Weighted Anderson clusters for the spin-(½, 5/2) Heisenberg bond-alternating chain

Each cell n ∈ ℤ has spins aₙ and bₙ of lengths ½ and 5/2 (ħ = 1), and

H = Σₙ [−aₙ·bₙ + 2 bₙ·aₙ₊₁].

Bound the ground-state energy per cell, e, by sharing each coupling among its copies in a finite cluster, equally and then optimally.

Gaps and percentage ranges come from the printed, rounded bounds, and the ranges are rounded outwards (lower ends down, upper ends up).

If the translates of K add up to H, then e is at least K's lowest level. All bounds are verified and rounded outwards. On the consecutive sites a₁, b₁, a₂, equal shares give

K = −a₁·b₁ + 2 b₁·a₂.

For total spin 5/2, with a₁ + b₁ of length 2 or 3, the matrix is [[49/12, √35/6], [√35/6, −55/12]]. The sectors of K begin at −1.75 for total spin 3/2 (1 multiplet), −(1 + 2√79)/4 ≈ −4.6941 for 5/2 (2) and 1.25 for 7/2 (1). So e ≥ −4.695.

On the consecutive sites a₁, b₁, a₂, b₂, a₃ (written a₁…a₃), equal shares give

K = −(1/2) (a₁·b₁ + a₂·b₂) + b₁·a₂ + b₂·a₃.

The lowest sectors of K begin at −4.676 for total spin ½ (6 multiplets), −4.594 for 3/2 (8), −4.448 for 5/2 (8) and −4.222 for 7/2 (8). So e ≥ −4.676.

The lowest multiplet has ⟨a₁·b₁⟩ = 1.227 and ⟨a₂·b₂⟩ = 1.178; ⟨b₁·a₂⟩ = −1.727 and ⟨b₂·a₃⟩ = −1.747. To first order, moving part of a positive coupling to a copy with a higher mean, or of a negative coupling to a copy with a lower mean, raises the level. Optimizing and rounding gives

K = −0.25 a₁·b₁ − 0.75 a₂·b₂ + 1.75 b₁·a₂ + 0.25 b₂·a₃.

The lowest sectors of K begin at −4.657 for total spin ½, −4.539 for 3/2, −4.327 for 5/2 and −3.996 for 7/2. So e ≥ −4.657.

Matrix-product states of bond dimension χ give e ≤ −4.448 (χ = 2), −4.503 (χ = 4), −4.517 (χ = 8), −4.521 (χ = 16) and −4.522 (χ = 32 to 48). For 7 of the 12 clusters tried, picked by their results, the table has the lower bound with equal shares, that level's total spin, and the bound with optimized shares. A gap is the distance to −4.522 as a fraction of |e| ≈ 4.522.

cluster | spins | states | equal shares | total spin | gap | optimized | gap | time
a₁b₁a₂ | 3 | 24 | −4.695 | 5/2 | 3.8% | −4.695 | 3.8% | 0.01 s
a₁…b₂ | 4 | 144 | −4.695 | 0 | 3.8% | −4.695 | 3.8% | 0.02 s
b₁…b₃ | 5 | 864 | −4.568 | 5/2 | 1.0% | −4.567 | 1.0% | 0.05 s
b₁…a₄ | 6 | 1728 | −4.579 | 2 | 1.3% | −4.563 | 0.91% | 0.09 s
a₁…a₄ | 7 | 3456 | −4.600 | 5/2 | 1.7% | −4.561 | 0.86% | 0.2 s
b₁…b₄ | 7 | 10368 | −4.571 | ½ | 1.1% | −4.560 | 0.84% | 0.4 s
b₁…a₅ | 8 | 20736 | −4.581 | 0 | 1.3% | −4.560 | 0.84% | 4 s

So −4.560 ≤ e ≤ −4.522. The lower bound comes from the row b₁…a₅, whose shares are listed below. On a₁…a₄ optimizing gains 0.039. With the rest kept equal, reweighting aₙ·bₙ alone recovers 60% of the unrounded gain; bₙ·aₙ₊₁ alone, 31% (separate gains need not add up).

On b₁…a₅, the rounded shares below, listed from left to right, prove e ≥ −4.560. At the optimum, some state of the lowest level gives all copies of a term one mean. The means are uncertified.

term | copies' means at equal shares | new shares | common mean at the optimum | trial state
aₙ·bₙ | 1.16, 1.10, 1.16 | −0.24, −0.5, −0.26 | 1.120 | 1.093
bₙ·aₙ₊₁ | −1.73, −1.69, −1.72, −1.74 | 0.36, 0.96, 0.65, 0.03 | −1.720 | −1.715

The classical energy is −3.75, so fluctuations deepen it by 20.5 to 21.6%. Linear spin-wave theory gives −4.4644, above [−4.560, −4.522].

With coupling J on bₙ·aₙ₊₁, the cluster a₁…a₃ has these rounded best shares. The upper bounds use χ ≤ 16.

J | equal-share bound | shares of aₙ·bₙ | bₙ·aₙ₊₁ | e ≥ | e ≤
0.5 | −2.088 | −0.2, −0.8 | 0.4, 0.1 | −2.078 | −2.008
1 | −2.945 | −0.2, −0.8 | 0.9, 0.1 | −2.929 | −2.826
3 | −6.416 | −0.25, −0.75 | 2.75, 0.25 | −6.396 | −6.245
4 | −8.159 | −0.25, −0.75 | 3.5, 0.5 | −8.140 | −7.980